The lowest [3,1]P° level of four electrons on a many-valley donor of charge 16, from its neighbours in Z

In an isotropic effective-mass model, four electrons with spin and valley labels are bound to a fixed charge Z = 16. In the continuum and in effective hartree, H = Σᵢ(pᵢ²/2 − 16/rᵢ) + Σᵢ<ⱼ 1/rᵢⱼ. The sector [3,1]P° has an orbital function of Young symmetry [3,1] (three electrons can share an orbital, but not four), L = 1 and odd parity, with multiplets at E₁ ≤ E₂ ≤ …. Separate calculations give lower bounds on E₁ for two other values of the attracting charge Z, and for each a trial state with kinetic energy at most T, ⟨Σ1/rᵢ⟩ at least A and repulsion at most B:
Z | E₁ ≥ | T | A | B
10 | −138.3545 | 138.3538 | 29.9107 | 22.4002
18 | −481.6525 | 481.6512 | 55.9129 | 43.1301
What do these prove about E₁ at Z = 16, with no new integrals?

Bounds are rounded outwards (lower ones down, upper ones up), with square roots rounded up and E₁/Z² down. Gaps come from the printed bounds.

E₁ is a minimum over states, so each row gives an upper bound T − 16A + B. Shrinking all lengths by s makes that s²T − s(16A − B), whose least value is −(16A − B)²/(4T).
From Z = 10: 16A − B = 456.1710, so E₁ ≤ −317.8172 as it stands, and E₁ ≤ −376.0142 at s ≈ 1.6486.
From Z = 18: 16A − B = 851.4763, so E₁ ≤ −369.8251 as it stands, and E₁ ≤ −376.3158 at s ≈ 0.8839.

Without repulsion the sector begins with 1s³2p at −416, so E₁ ≥ −(13/8)Z² ≥ −416. Gaps below are measured from −376.3158, relative to the 39.6842 between these two.

1. In lengths 1/Z, H/Z² has a unit attracting charge and a positive repulsion of strength 1/Z. So E₁/Z² can only rise as Z falls, and E₁ ≥ (8/9)² × (−481.6525) ≥ −380.5650, a gap of 11%.
2. A minimum of linear functions of Z is concave, and lies above its chords. As 16 = (1/4)·10 + (3/4)·18, E₁ ≥ (1/4)(−138.3545) + (3/4)(−481.6525) ≥ −395.8280, a gap of 49%. Even −(13/8)Z² alone would lose (13/8) × 6 × 2 = 19.5 to this chord, against the 19.5 lost here.
3. Likewise E₁/Z² is concave in 1/Z. As 1/16 = (5/32)/10 + (27/32)/18, E₁ ≥ 256[(5/32)(−1.3835450) + (27/32)(−1.4865818)] ≥ −376.4435, a gap of 0.32%.
4. By the dilation above, √(−E₁) is a maximum of the linear functions (ZA − B)/(2√T), so it's convex in Z. Then √(−E₁) ≤ (1/4) × 11.762419 + (3/4) × 21.946583, and E₁ ≥ −376.3811, a gap of 0.16%.
5. Its slope never exceeds the limit √(13/8), so Z = 10 alone gives √(−E₁) ≤ 11.762419 + 6 × 1.274755, and E₁ ≥ −376.7850, a gap of 1.2%.

Thus −376.3811 ≤ E₁ ≤ −376.3158, by step 4. Uncertified, an interpolation of separate variational energies at Z = 4, 6, 10 and 18 gives E₁ ≈ −376.3256, and step 4 with those energies as inputs gives −376.3799. So of the gap of 0.0653, about 0.0098 is in the borrowed trial state, 0.0543 in the chord and 0.0012 in the given lower bounds.